Order of two Bloch levels at X in a tetragonal lattice with space group P4₂

A particle in the infinite continuum has H = −∇² + V, with

V = −0.3 C₁ − 0.3 C₂ + 0.3 C₃ + 0.5 C₄
C₁ = cos x + cos y
C₂ = cos x cos z − cos y cos z
C₃ = cos x sin z − cos y sin z
C₄ = sin x sin y sin z

The coordinates are the phases bᵢ·r of the cell's reciprocal basis, so ∇² = ∂x² + ∂y² + 0.25∂z², with energies in units of ħ²b₁²/2m. Reciprocal vectors G = (h, j, l) have integer entries, and |G|² = h² + j² + 0.25l².

At Bloch vector k = (1/2, 0, 0), sector A is even under (x, y, z) → (−x, −y, z). Sector B is odd under (−x, −y, z). Bound their lowest levels, E_A and E_B, and Δ = E_B − E_A.

Bounds are rounded outwards (lower ones down, upper ones up), and each term in a sum's upper bound is rounded up. Percentages, and bounds on Δ for this V, come from the printed numbers.

Term by term V ≥ −(0.3×2 + 0.3×2 + 0.3×2 + 0.5×1) = −2.3, and subdividing the cell proves V ≥ v = −0.861.

Sector A has symmetrized waves of kinetic energy 0.25, 0.5, 0.5, …, of which 14 are needed.

function | kinetic energy t | mean square
f₁ = cos(x/2) | 0.25 | 1/2
f₂ = cos(x/2) cos z | 0.5 | 1/4
f₃ = cos(x/2) sin z | 0.5 | 1/4
f₄ = cos(x/2 + y) | 1.25 | 1/2
f₅ = cos(x/2 − y) | 1.25 | 1/2
f₆ = cos(x/2 + y) cos z | 1.5 | 1/4
f₇ = cos(x/2 + y) sin z | 1.5 | 1/4
f₈ = cos(x/2 − y) cos z | 1.5 | 1/4
f₉ = cos(x/2 − y) sin z | 1.5 | 1/4
f₁₀ = cos(3x/2) | 2.25 | 1/2
f₁₁ = cos(3x/2) cos z | 2.5 | 1/4
f₁₂ = cos(3x/2) sin z | 2.5 | 1/4
f₁₃ = cos(3x/2 + y) sin z | 3.5 | 1/4
f₁₄ = cos(3x/2 − y) sin z | 3.5 | 1/4

C₁f₁ = (1/2) f₁ + (1/2) f₄ + (1/2) f₅ + (1/2) f₁₀
C₂f₁ = (1/2) f₂ − (1/2) f₆ − (1/2) f₈ + (1/2) f₁₁
C₃f₁ = (1/2) f₃ − (1/2) f₇ − (1/2) f₉ + (1/2) f₁₂
C₄f₁ = −(1/4) f₇ + (1/4) f₉ − (1/4) f₁₃ + (1/4) f₁₄
Vf₁ = −0.15 f₁ − 0.15 f₂ + 0.15 f₃ − 0.15 f₄ − 0.15 f₅ + 0.15 f₆ − 0.275 f₇ + 0.15 f₈ − 0.025 f₉ − 0.15 f₁₀ − 0.15 f₁₁ + 0.15 f₁₂ − 0.125 f₁₃ + 0.125 f₁₄

So f₁ has energy θ = 0.25 − 0.15 = 0.1, and squared couplings (after normalization) w₂ = 0.15²/2 = 0.01125, w₃ = 0.15²/2 = 0.01125, w₄ = 0.15² = 0.0225, w₅ = 0.15² = 0.0225, w₆ = 0.15²/2 = 0.01125, w₇ = 0.275²/2 = 0.0378125, w₈ = 0.15²/2 = 0.01125, w₉ = 0.025²/2 = 0.0003125, w₁₀ = 0.15² = 0.0225, w₁₁ = 0.15²/2 = 0.01125, w₁₂ = 0.15²/2 = 0.01125, w₁₃ = 0.125²/2 = 0.0078125 and w₁₄ = 0.125²/2 = 0.0078125. W = V − v is nonnegative with mean 0.711 in f₁, so Cauchy–Schwarz gives W ≥ |Wf₁⟩⟨Wf₁|/⟨f₁, Wf₁⟩ (Aronszajn). This rank-one term lifts the lowest level of −∇² + v from −0.611 to at least E, for any E between that and the next level, −0.361, at which Σ w/(t + v − E) ≤ 0.711²/(E + 0.611) − 0.711. At E = −0.38 the left side is 0.0225/0.019 + 0.045/0.769 + 0.060625/1.019 + 0.0225/1.769 + 0.0225/2.019 + 0.015625/3.019 ≤ 1.185 + 0.059 + 0.060 + 0.013 + 0.012 + 0.006 = 1.335 and the right is at least 1.477, so E_A ≥ −0.38. V averages −0.15 in f₂, so f₁ + u f₂ has energy (0.1 − 0.15 u + 0.175 u²)/(1 + 0.5 u²), and u = 0.52 gives E_A ≤ 0.07.

Sector B starts at t = 0.25, 0.5, 0.5, …, of which 14 are needed.

function | t | mean square
g₁ = sin(x/2) | 0.25 | 1/2
g₂ = sin(x/2) sin z | 0.5 | 1/4
g₃ = sin(x/2) cos z | 0.5 | 1/4
g₄ = sin(x/2 + y) | 1.25 | 1/2
g₅ = sin(x/2 − y) | 1.25 | 1/2
g₆ = sin(x/2 + y) sin z | 1.5 | 1/4
g₇ = sin(x/2 + y) cos z | 1.5 | 1/4
g₈ = sin(x/2 − y) sin z | 1.5 | 1/4
g₉ = sin(x/2 − y) cos z | 1.5 | 1/4
g₁₀ = sin(3x/2) | 2.25 | 1/2
g₁₁ = sin(3x/2) sin z | 2.5 | 1/4
g₁₂ = sin(3x/2) cos z | 2.5 | 1/4
g₁₃ = sin(3x/2 + y) sin z | 3.5 | 1/4
g₁₄ = sin(3x/2 − y) sin z | 3.5 | 1/4

C₁g₁ = −(1/2) g₁ + (1/2) g₄ + (1/2) g₅ + (1/2) g₁₀
C₂g₁ = −(1/2) g₃ − (1/2) g₇ − (1/2) g₉ + (1/2) g₁₂
C₃g₁ = −(1/2) g₂ − (1/2) g₆ − (1/2) g₈ + (1/2) g₁₁
C₄g₁ = (1/4) g₆ − (1/4) g₈ − (1/4) g₁₃ + (1/4) g₁₄
Vg₁ = 0.15 g₁ − 0.15 g₂ + 0.15 g₃ − 0.15 g₄ − 0.15 g₅ − 0.025 g₆ + 0.15 g₇ − 0.275 g₈ + 0.15 g₉ − 0.15 g₁₀ + 0.15 g₁₁ − 0.15 g₁₂ − 0.125 g₁₃ + 0.125 g₁₄

Here θ = 0.25 + 0.15 = 0.4, and w₂ = 0.15²/2 = 0.01125, w₃ = 0.15²/2 = 0.01125, w₄ = 0.15² = 0.0225, w₅ = 0.15² = 0.0225, w₆ = 0.025²/2 = 0.0003125, w₇ = 0.15²/2 = 0.01125, w₈ = 0.275²/2 = 0.0378125, w₉ = 0.15²/2 = 0.01125, w₁₀ = 0.15² = 0.0225, w₁₁ = 0.15²/2 = 0.01125, w₁₂ = 0.15²/2 = 0.01125, w₁₃ = 0.125²/2 = 0.0078125 and w₁₄ = 0.125²/2 = 0.0078125. Now W has mean 1.011, and E = −0.37 lies between −0.611 and −0.361. The sum is 0.0225/0.009 + 0.045/0.759 + 0.060625/1.009 + 0.0225/1.759 + 0.0225/2.009 + 0.015625/3.009 ≤ 2.500 + 0.060 + 0.061 + 0.013 + 0.012 + 0.006 = 2.652, against 1.011²/0.241 − 1.011 ≥ 3.23, so E_B ≥ −0.37. V averages 0.15 in g₂, so g₁ + u g₂ has energy (0.4 − 0.15 u + 0.325 u²)/(1 + 0.5 u²), and u = 0.52 gives E_B ≤ 0.37.

So far −0.44 ≤ Δ ≤ 0.75, which leaves the order open. Now let P project on a sector's n functions of least kinetic energy, listed above or not. Ritz's upper bound ignores the rest. Schur's lower bound keeps the couplings to them, but lowers V to −0.861 among them. Aronszajn's lowers W = V + 0.861 ≥ 0 to WP(PWP)⁻¹PW, and also bounds the second level, which Temple's inequality needs.

sector | n | Ritz (upper) | Schur | Aronszajn | Temple | (upper − best lower)/splitting | time
A | 1 | 0.10 | −0.43 | −0.38 | no bound | 245% | 5 ms
A | 3 | 0.03 | −0.11 | −0.08 | −1.68 | 56% | 5 ms
A | 7 | 0.016 | −0.078 | −0.064 | −0.674 | 41% | 5 ms
A | 16 | −0.017 | −0.049 | −0.046 | −0.260 | 15% | 5 ms
A | 40 | −0.03864 | −0.03931 | −0.03929 | −0.05027 | 0.33% | 9 ms
A | 95 | −0.039185 | −0.039212 | −0.039211 | −0.039910 | 0.013% | 26 ms
A | 222 | −0.03920867 | −0.03920876 | −0.03920876 | −0.03921293 | 4.6×10⁻⁵% | 0.1 s
B | 1 | 0.40 | −0.40 | −0.37 | no bound | 393% | 4 ms
B | 3 | 0.33 | −0.04 | 0.04 | no bound | 148% | 4 ms
B | 7 | 0.26 | 0.03 | 0.08 | −0.78 | 92% | 4 ms
B | 16 | 0.167 | 0.153 | 0.154 | 0.070 | 6.6% | 5 ms
B | 40 | 0.1591 | 0.1562 | 0.1563 | 0.1297 | 1.4% | 10 ms
B | 95 | 0.156772 | 0.156752 | 0.156753 | 0.156331 | 0.0097% | 26 ms
B | 222 | 0.15675442 | 0.15675435 | 0.15675435 | 0.15675175 | 3.6×10⁻⁵% | 0.1 s

Hence 0.19596302 ≤ Δ ≤ 0.19596318, and A is lower. Among all the levels at this k (uncertified), E_A is band 1 and E_B is band 2.

First-order perturbation theory gives Δ = 0.3. Second order gives 0.1 − 0.0225/0.25 − 0.045/1 − 0.060625/1.25 − 0.0225/2 − 0.0225/2.25 − 0.015625/3.25 ≈ −0.110 for A, which is provably too low, by about 36% of |Δ|. For B it gives 0.4 − 0.0225/0.25 − 0.045/1 − 0.060625/1.25 − 0.0225/2 − 0.0225/2.25 − 0.015625/3.25 ≈ 0.190, which is provably too high, by about 17% of |Δ|.

By Hellmann–Feynman, ⟨C⟩ is a level's slope in that term's amplitude. The means in the converged states are uncertified, and the last column is proved.

term | mean in f₁ | in state A | in g₁ | in state B | Δ without the term
C₁ | 1/2 | 0.67 | −1/2 | −0.03 | [−0.000001, 0.000001]
C₂ | 0 | 0.25 | 0 | 0.47 | [0.233, 0.234]
C₃ | 0 | −0.26 | 0 | −0.49 | [0.236, 0.237]
C₄ | 0 | −0.05 | 0 | −0.06 | [0.198, 0.199]